A lower bound worked in full for HMgAsH₂ with As–H at 2.6 Å, (4e, 4o)

The model geometry is Cs, with these bond lengths in Å: Mg–As 2.56; Mg–H1 1.72; As–H2, As–H3 1.52. Angles: As–Mg–H1 180°, H2–As–Mg 88°, H2–As–H3 92°. From there As–H2 and As–H3 are set to 2.6 Å, the pieces moving rigidly. H is the Coulomb Hamiltonian of 4 electrons in the 4 natural orbitals of a ¹A′ CASSCF/cc-pVDZ solution, with 22 inner orbitals (17 a′, 5 a″) kept full.

Orbitals (Cs labels; main atomic weights):
1 (a″): σ(As–H); H2/H3 1s 51%, As 4p 47%
2 (a′): σ(As–H); H2/H3 1s 50%, As 4p 48%
3 (a′): σ*(As–H); As 4p 50%, H2/H3 1s 48%
4 (a″): σ*(As–H); As 4p 51%, H2/H3 1s 48%

With E_pq = Σ_σ a†_pσ a_qσ, and leaving out the constant energy of the nuclei and inner orbitals, H = Σ h_pq E_pq + ½ Σ (pq|rs)(E_pq E_rs − δ_qr E_ps). The integrals below, rounded to whole millihartrees (mEh), define this finite model, whose lower bounds say nothing about the continuum. Those not related to them by permutation symmetry are zero.
h₁₁ = −1111, h₂₂ = −1101, h₃₃ = −988, h₄₄ = −979, h₁₄ = −7, h₂₃ = 7
(11|11) = 292, (22|22) = 288, (33|33) = 310, (44|44) = 306, (11|22) = 281, (11|33) = 286, (11|44) = 294, (22|33) = 294, (22|44) = 282, (33|44) = 294
(12|12) = 81, (13|13) = 62, (14|14) = 92, (23|23) = 90, (24|24) = 62, (34|34) = 76
(11|14) = −12, (11|23) = 20, (12|13) = 59, (12|24) = −60, (12|34) = −76, (13|24) = −61, (13|34) = −58, (14|22) = −17, (14|23) = −80, (14|33) = −13, (14|44) = 1, (22|23) = 7, (23|33) = 1, (23|44) = 11, (24|34) = 58

Enclose its lowest singlet energy E by a trial state and a certificate short enough to check.

Energy bounds are rounded outwards (lower ones down, upper ones up), and floors on eigenvalues and the certificate's constant are rounded down. Gaps come from the printed energies.

The determinant Φ with occupations |2200⟩ has E₀ = 2h₁₁ + 2h₂₂ + (11|11) + (22|22) + 4(11|22) − 2(12|12) = −2882. These orthogonal functions have its spin:
E₄₁²Φ/2, with coupling to Φ (14|14) = 92, lies −2h₁₁ + 2h₄₄ − (11|11) + (44|44) − 4(11|22) + 4(22|44) + 2(12|12) − 2(24|24) = 320 above it
E₃₂²Φ/2, with coupling to Φ (23|23) = 90, lies −2h₂₂ + 2h₃₃ − (22|22) + (33|33) − 4(11|22) + 4(11|33) + 2(12|12) − 2(13|13) = 306 above it
E₃₁E₄₂Φ, with squared norm 4 and coupling to Φ 4(13|24) − 2(14|23) = −84
E₃₁²E₄₂²Φ/4, with coupling to Φ 0
On Φ and these, H − E₀ has the lower triangle [0; 92, 320; 90, 0, 306; −84, 312, 312, 1554; 0, 90, 92, −84, 588]. The coefficients 1, −0.39, −0.4, 0.18, 0.13 give E ≤ −2882 − 127.4392/1.4586 ≤ −2969.37. Full CI, which is numerically exact, gives E ≤ −3007.617, so the correlation energy E₀ − E is 125.617 mEh.

On 4 electrons, H is a sum over pairs of K = (h + h′)/3 + v, where h and h′ act on the pair's two electrons and v is their repulsion. A singlet has on average 3 singlet and 3 triplet pairs. Each costs at least K's lowest eigenvalue for its spin (the D condition). The normalized pair 11 has 2×(−1111)/3 + 292 = −448.7, and 12 has (−1111 − 1101)/3 + 281 ± 81. Here are K's blocks, as rounded lower triangles, each with a floor on its eigenvalues that was proved by exact elimination.
Singlet 11, 14, 22, 23, 33, 44: [−448.7; −20.3, −310.7; 81.0, −84.9, −446.0; 83.4, −137.0, 13.2, −312.3; 62.0, −82.0, 90.0, 4.7, −348.7; 92.0, −1.9, 62.0, 82.0, 76.0, −346.7] ≥ −568.7
Singlet 12, 13, 24, 34: [−375.3; 81.3, −351.7; −79.3, −156.0, −349.3; −141.0, −73.3, 71.3, −285.7] ≥ −506.6
Triplet 12, 13, 24, 34: [−537.3; −36.7, −475.7; −40.7, 4.0, −473.3; 19.0, −42.7, −44.7, −437.7] ≥ −569.9
Triplet 14, 23: [−494.7; −15.0, −492.3] ≥ −508.6
So E ≥ −3×568.7 − 3×569.9 = −3415.8, a gap of 325% of the correlation energy.

Holes give the Q condition. The full shell has the Fock elements F₁₁ = −1111 + 292 + 2×281 − 81 + 2×286 − 62 + 2×294 − 92 = 668, F₂₂ = −1101 + 288 + 2×281 − 81 + 2×294 − 90 + 2×282 − 62 = 668, F₃₃ = −988 + 310 + 2×286 − 62 + 2×294 − 90 + 2×294 − 76 = 842, F₄₄ = −979 + 306 + 2×294 − 92 + 2×282 − 62 + 2×294 − 76 = 837, F₁₄ = 40 and F₂₃ = −40, and the energy tr(h + F) = −1164. Its 4 holes have −F for h and the same repulsion, and form 3 singlet and 3 triplet pairs.
Singlet 11, 14, 22, 23, 33, 44: [−153.3; −35.8, −115.7; 81.0, −84.9, −157.3; 83.4, −137.0, 28.8, −119.3; 62.0, −82.0, 90.0, 20.3, −251.3; 92.0, −17.4, 62.0, 82.0, 76.0, −252.0] ≥ −364.2
Singlet 12, 13, 24, 34: [−83.3; 92.3, −155.3; −90.3, −156.0, −157.7; −141.0, −84.3, 82.3, −189.7] ≥ −312.6
Triplet 12, 13, 24, 34: [−245.3; −25.7, −279.3; −29.7, 4.0, −281.7; 19.0, −31.7, −33.7, −341.7] ≥ −365.8
Triplet 14, 23: [−299.7; −15.0, −299.3] ≥ −314.6
So E ≥ −1164 − 3×364.2 − 3×365.8 = −3354.0, a gap of 276%.

Subtracting squares first does better. Let γ_pq = ⟨E_pq⟩ and Γ_pq,rs = Σ_στ ⟨a†_pσ a†_qτ a_sτ a_rσ⟩ = Γ_qp,sr = Γ_rs,pq in a real state, so that ⟨H⟩ = Σ h_pq γ_pq + ½ Σ (pr|qs) Γ_pq,rs. ‖B‖² is ⟨B†B⟩ summed over any spin components, P†_pq = a†_p↑a†_q↓ + a†_q↑a†_p↓ (one term if p = q), and σ_pq = a†_p σ a_q with Pauli's matrices.
s₁ = ‖P†₁₂ − 0.72P†₂₄ + 0.7P†₁₃ − 0.52P†₃₄‖² = 4.5576 − 1.49γ₁₁ − 1.5184γ₂₂ − 0.7604γ₃₃ − 0.7888γ₄₄ + 2.168γ₁₄ − 2.1488γ₂₃ + Γ₁₂,₁₂ + Γ₁₂,₂₁ + 0.49Γ₁₃,₁₃ + 0.49Γ₁₃,₃₁ + 0.5184Γ₂₄,₂₄ + 0.5184Γ₂₄,₄₂ + 0.2704Γ₃₄,₃₄ + 0.2704Γ₃₄,₄₃ + 1.4Γ₁₂,₁₃ − 1.44Γ₁₂,₂₄ + 1.4Γ₁₂,₃₁ − 1.04Γ₁₂,₃₄ − 1.44Γ₁₂,₄₂ − 1.04Γ₁₂,₄₃ − 1.008Γ₁₃,₂₄ − 0.728Γ₁₃,₃₄ − 1.008Γ₁₃,₄₂ − 0.728Γ₁₃,₄₃ + 0.7488Γ₂₄,₃₄ + 0.7488Γ₂₄,₄₃
s₂ = ‖P†₂₂ + 0.97P†₁₁ + 0.44P†₄₄ + 0.42P†₃₃‖² = 2.3109 − 0.9409γ₁₁ − γ₂₂ − 0.1764γ₃₃ − 0.1936γ₄₄ + 0.47045Γ₁₁,₁₁ + 0.5Γ₂₂,₂₂ + 0.0882Γ₃₃,₃₃ + 0.0968Γ₄₄,₄₄ + 0.97Γ₁₁,₂₂ + 0.4074Γ₁₁,₃₃ + 0.4268Γ₁₁,₄₄ + 0.42Γ₂₂,₃₃ + 0.44Γ₂₂,₄₄ + 0.1848Γ₃₃,₄₄
s₃ = ‖P†₁₁ + 0.78P†₂₃ − 0.67P†₁₄ + 0.25P†₄₄‖² = 3.1771 − 1.4489γ₁₁ − 0.6084γ₂₂ − 0.6084γ₃₃ − 0.5114γ₄₄ + 1.675γ₁₄ + 0.5Γ₁₁,₁₁ + 0.4489Γ₁₄,₁₄ + 0.4489Γ₁₄,₄₁ + 0.6084Γ₂₃,₂₃ + 0.6084Γ₂₃,₃₂ + 0.03125Γ₄₄,₄₄ − 1.34Γ₁₁,₁₄ + 1.56Γ₁₁,₂₃ + 0.25Γ₁₁,₄₄ − 1.0452Γ₁₄,₂₃ − 1.0452Γ₁₄,₃₂ − 0.335Γ₁₄,₄₄ + 0.39Γ₂₃,₄₄
s₄ = ‖E₁₄ − 0.94E₂₃ − 0.51E₃₂ + 0.5E₄₁‖² = 0.25γ₁₁ + 0.2601γ₂₂ + 0.8836γ₃₃ + γ₄₄ + 1.25Γ₁₄,₄₁ + 1.1437Γ₂₃,₃₂ + Γ₁₁,₄₄ − 1.96Γ₁₂,₄₃ − 2.39Γ₁₃,₄₂ + 0.9588Γ₂₂,₃₃
s₅ = ‖P†₂₂ − 0.82P†₁₄ + 0.73P†₂₃ + 0.24P†₃₃‖² = 3.4682 − 0.6724γ₁₁ − 1.5329γ₂₂ − 0.5905γ₃₃ − 0.6724γ₄₄ − 1.8104γ₂₃ + 0.6724Γ₁₄,₁₄ + 0.6724Γ₁₄,₄₁ + 0.5Γ₂₂,₂₂ + 0.5329Γ₂₃,₂₃ + 0.5329Γ₂₃,₃₂ + 0.0288Γ₃₃,₃₃ − 1.64Γ₁₄,₂₂ − 1.1972Γ₁₄,₂₃ − 1.1972Γ₁₄,₃₂ − 0.3936Γ₁₄,₃₃ + 1.46Γ₂₂,₂₃ + 0.24Γ₂₂,₃₃ + 0.3504Γ₂₃,₃₃
s₆ = ‖E₂₄ − 0.81E₁₂ + 0.66E₃₄ + 0.47E₄₃‖² = 0.6561γ₂₂ + 0.2209γ₃₃ + 1.4356γ₄₄ + 0.6561Γ₁₂,₂₁ + Γ₂₄,₄₂ + 0.6565Γ₃₄,₄₃ − 0.7614Γ₁₃,₂₄ − 1.62Γ₁₄,₂₂ − 1.0692Γ₁₄,₂₃ + 0.94Γ₂₃,₄₄ + 1.32Γ₂₄,₄₃ + 0.6204Γ₃₃,₄₄
s₇ = ‖σ₂₂ + 0.95σ₁₁‖² = 2.7075γ₁₁ + 3γ₂₂ − 2.7075Γ₁₁,₁₁ − 1.9Γ₁₂,₁₂ − 3.8Γ₁₂,₂₁ − 3Γ₂₂,₂₂
s₈ = ‖P†₁₃ − 0.88P†₁₂ − 0.46P†₂₄ + 0.3P†₃₄‖² = 4.152 − 1.7744γ₁₁ − 0.986γ₂₂ − 1.09γ₃₃ − 0.3016γ₄₄ − 1.4096γ₁₄ + 2.036γ₂₃ + 0.7744Γ₁₂,₁₂ + 0.7744Γ₁₂,₂₁ + Γ₁₃,₁₃ + Γ₁₃,₃₁ + 0.2116Γ₂₄,₂₄ + 0.2116Γ₂₄,₄₂ + 0.09Γ₃₄,₃₄ + 0.09Γ₃₄,₄₃ − 1.76Γ₁₂,₁₃ + 0.8096Γ₁₂,₂₄ − 1.76Γ₁₂,₃₁ − 0.528Γ₁₂,₃₄ + 0.8096Γ₁₂,₄₂ − 0.528Γ₁₂,₄₃ − 0.92Γ₁₃,₂₄ + 0.6Γ₁₃,₃₄ − 0.92Γ₁₃,₄₂ + 0.6Γ₁₃,₄₃ − 0.276Γ₂₄,₃₄ − 0.276Γ₂₄,₄₃
s₉ = ‖E₄₃ − 0.91E₃₄ − 0.66E₁₂ − 0.41E₂₄‖² = 0.4356γ₂₂ + γ₃₃ + 0.9962γ₄₄ + 0.4356Γ₁₂,₂₁ + 0.1681Γ₂₄,₄₂ + 1.8281Γ₃₄,₄₃ − 1.32Γ₁₃,₂₄ + 0.5412Γ₁₄,₂₂ + 1.2012Γ₁₄,₂₃ − 0.82Γ₂₃,₄₄ + 0.7462Γ₂₄,₄₃ − 1.82Γ₃₃,₄₄

In ⟨H⟩ − 79.4s₁ − 65.4s₂ − 51s₃ − 19s₄ − 34s₅ − 14s₆ − 4.1s₇ − 8.7s₈ − 2s₉, these coefficients change:
constant: −4.5576×79.4 − 2.3109×65.4 − 3.1771×51 − 3.4682×34 − 4.152×8.7 ≥ −829.08
γ₁₁: −1111 + 1.49×79.4 + 0.9409×65.4 + 1.4489×51 − 0.25×19 + 0.6724×34 − 2.7075×4.1 + 1.7744×8.7 ≈ −834.82
γ₂₂: −1101 + 1.5184×79.4 + 65.4 + 0.6084×51 − 0.2601×19 + 1.5329×34 − 0.6561×14 − 3×4.1 + 0.986×8.7 − 0.4356×2 ≈ −850.61
γ₃₃: −988 + 0.7604×79.4 + 0.1764×65.4 + 0.6084×51 − 0.8836×19 + 0.5905×34 − 0.2209×14 + 1.09×8.7 − 2 ≈ −877.38
γ₄₄: −979 + 0.7888×79.4 + 0.1936×65.4 + 0.5114×51 − 19 + 0.6724×34 − 1.4356×14 + 0.3016×8.7 − 0.9962×2 ≈ −893.23
γ₁₄: −14 − 2.168×79.4 − 1.675×51 + 1.4096×8.7 ≈ −259.3
γ₂₃: 14 + 2.1488×79.4 + 1.8104×34 − 2.036×8.7 ≈ 228.46
Γ₁₁,₁₁: 146 − 0.47045×65.4 − 0.5×51 + 2.7075×4.1 ≈ 100.83
Γ₁₂,₁₂: 281 − 79.4 + 1.9×4.1 − 0.7744×8.7 ≈ 202.65
Γ₁₂,₂₁: 81 − 79.4 − 0.6561×14 + 3.8×4.1 − 0.7744×8.7 − 0.4356×2 ≈ 0.39
Γ₁₃,₁₃: 286 − 0.49×79.4 − 8.7 ≈ 238.39
Γ₁₃,₃₁: 62 − 0.49×79.4 − 8.7 ≈ 14.39
Γ₁₄,₁₄: 294 − 0.4489×51 − 0.6724×34 ≈ 248.24
Γ₁₄,₄₁: 92 − 0.4489×51 − 1.25×19 − 0.6724×34 ≈ 22.49
Γ₂₂,₂₂: 144 − 0.5×65.4 − 0.5×34 + 3×4.1 = 106.6
Γ₂₃,₂₃: 294 − 0.6084×51 − 0.5329×34 ≈ 244.85
Γ₂₃,₃₂: 90 − 0.6084×51 − 1.1437×19 − 0.5329×34 ≈ 19.12
Γ₂₄,₂₄: 282 − 0.5184×79.4 − 0.2116×8.7 ≈ 239
Γ₂₄,₄₂: 62 − 0.5184×79.4 − 14 − 0.2116×8.7 − 0.1681×2 ≈ 4.66
Γ₃₃,₃₃: 155 − 0.0882×65.4 − 0.0288×34 ≈ 148.25
Γ₃₄,₃₄: 294 − 0.2704×79.4 − 0.09×8.7 ≈ 271.75
Γ₃₄,₄₃: 76 − 0.2704×79.4 − 0.6565×14 − 0.09×8.7 − 1.8281×2 ≈ 40.9
Γ₄₄,₄₄: 153 − 0.0968×65.4 − 0.03125×51 ≈ 145.08
Γ₁₁,₁₄: −24 + 1.34×51 = 44.34
Γ₁₁,₂₂: 81 − 0.97×65.4 ≈ 17.56
Γ₁₁,₂₃: 118 − 1.56×51 = 38.44
Γ₁₁,₃₃: 62 − 0.4074×65.4 ≈ 35.36
Γ₁₁,₄₄: 92 − 0.4268×65.4 − 0.25×51 − 19 ≈ 32.34
Γ₁₂,₁₃: 40 − 1.4×79.4 + 1.76×8.7 ≈ −55.85
Γ₁₂,₂₄: −120 + 1.44×79.4 − 0.8096×8.7 ≈ −12.71
Γ₁₂,₃₁: 118 − 1.4×79.4 + 1.76×8.7 ≈ 22.15
Γ₁₂,₃₄: −122 + 1.04×79.4 + 0.528×8.7 ≈ −34.83
Γ₁₂,₄₂: −34 + 1.44×79.4 − 0.8096×8.7 ≈ 73.29
Γ₁₂,₄₃: −160 + 1.04×79.4 + 1.96×19 + 0.528×8.7 ≈ −35.59
Γ₁₃,₂₄: −152 + 1.008×79.4 + 0.7614×14 + 0.92×8.7 + 1.32×2 ≈ −50.66
Γ₁₃,₃₄: −116 + 0.728×79.4 − 0.6×8.7 ≈ −63.42
Γ₁₃,₄₂: −160 + 1.008×79.4 + 2.39×19 + 0.92×8.7 ≈ −26.55
Γ₁₃,₄₃: −26 + 0.728×79.4 − 0.6×8.7 ≈ 26.58
Γ₁₄,₂₂: −120 + 1.64×34 + 1.62×14 − 0.5412×2 ≈ −42.64
Γ₁₄,₂₃: −152 + 1.0452×51 + 1.1972×34 + 1.0692×14 − 1.2012×2 ≈ −45.42
Γ₁₄,₃₂: −122 + 1.0452×51 + 1.1972×34 = −27.99
Γ₁₄,₃₃: −116 + 0.3936×34 ≈ −102.62
Γ₁₄,₄₄: 2 + 0.335×51 ≈ 19.09
Γ₂₂,₂₃: 14 − 1.46×34 = −35.64
Γ₂₂,₃₃: 90 − 0.42×65.4 − 0.9588×19 − 0.24×34 ≈ 36.15
Γ₂₂,₄₄: 62 − 0.44×65.4 ≈ 33.22
Γ₂₃,₃₃: 2 − 0.3504×34 ≈ −9.91
Γ₂₃,₄₄: 116 − 0.39×51 − 0.94×14 + 0.82×2 = 84.59
Γ₂₄,₃₄: 22 − 0.7488×79.4 + 0.276×8.7 ≈ −35.05
Γ₂₄,₄₃: 116 − 0.7488×79.4 − 1.32×14 + 0.276×8.7 − 0.7462×2 ≈ 38.97
Γ₃₃,₄₄: 76 − 0.1848×65.4 − 0.6204×14 + 1.82×2 ≈ 58.87
Sharing each, unrounded, among its equal moments gives new integrals, and a new K.
Singlet 11, 14, 22, 23, 33, 44: [−354.88; −29.76, −305.28; 17.56, −30.15, −353.87; 27.18, −36.71, 28.65, −312.02; 35.36, −72.56, 36.15, 46.84, −288.42; 32.34, −47.62, 33.22, 59.81, 58.87, −305.34] ≥ −372.08
Singlet 12, 13, 24, 34: [−358.77; 21.23, −317.94; −12.92, −38.61, −337.62; −35.21, −61.63, 40.04, −277.56] ≥ −372.13
Triplet 12, 13, 24, 34: [−359.54; −0.92, −346.73; 0.22, −12.06, −346.95; 0.38, −1.78, 1.06, −359.36] ≥ −359.87
Triplet 14, 23: [−350.27; −8.72, −350.27] ≥ −358.99
So E ≥ −829.08 − 3×372.13 − 3×359.87 = −3025.08, a gap of 14%, and with the short trial state −3025.08 ≤ E ≤ −2969.37.

What each square buys, with the weights optimized afresh each time:
square | E ≥ with those up to it | E ≥ with all but it
s₁ | −3162.6 | −3204.9
s₂ | −3099.4 | −3121.1
s₃ | −3089.8 | −3080.5
s₄ | −3068.8 | −3081.2
s₅ | −3053.5 | −3063.9
s₆ | −3045.4 | −3044.3
s₇ | −3036.0 | −3045.4
s₈ | −3025.9 | −3035.4
s₉ | −3024.0 | −3025.9

A semidefinite program over all squares of aa, a†a† and a†a (DQG) certifies −3009.89 (a gap of 1.8%, in 0.03 s). Adding T1 and T2′, the sums of two squares of cubic operators whose three-electron terms cancel, gives −3007.712 (a gap of 0.076%, in 0.07 s).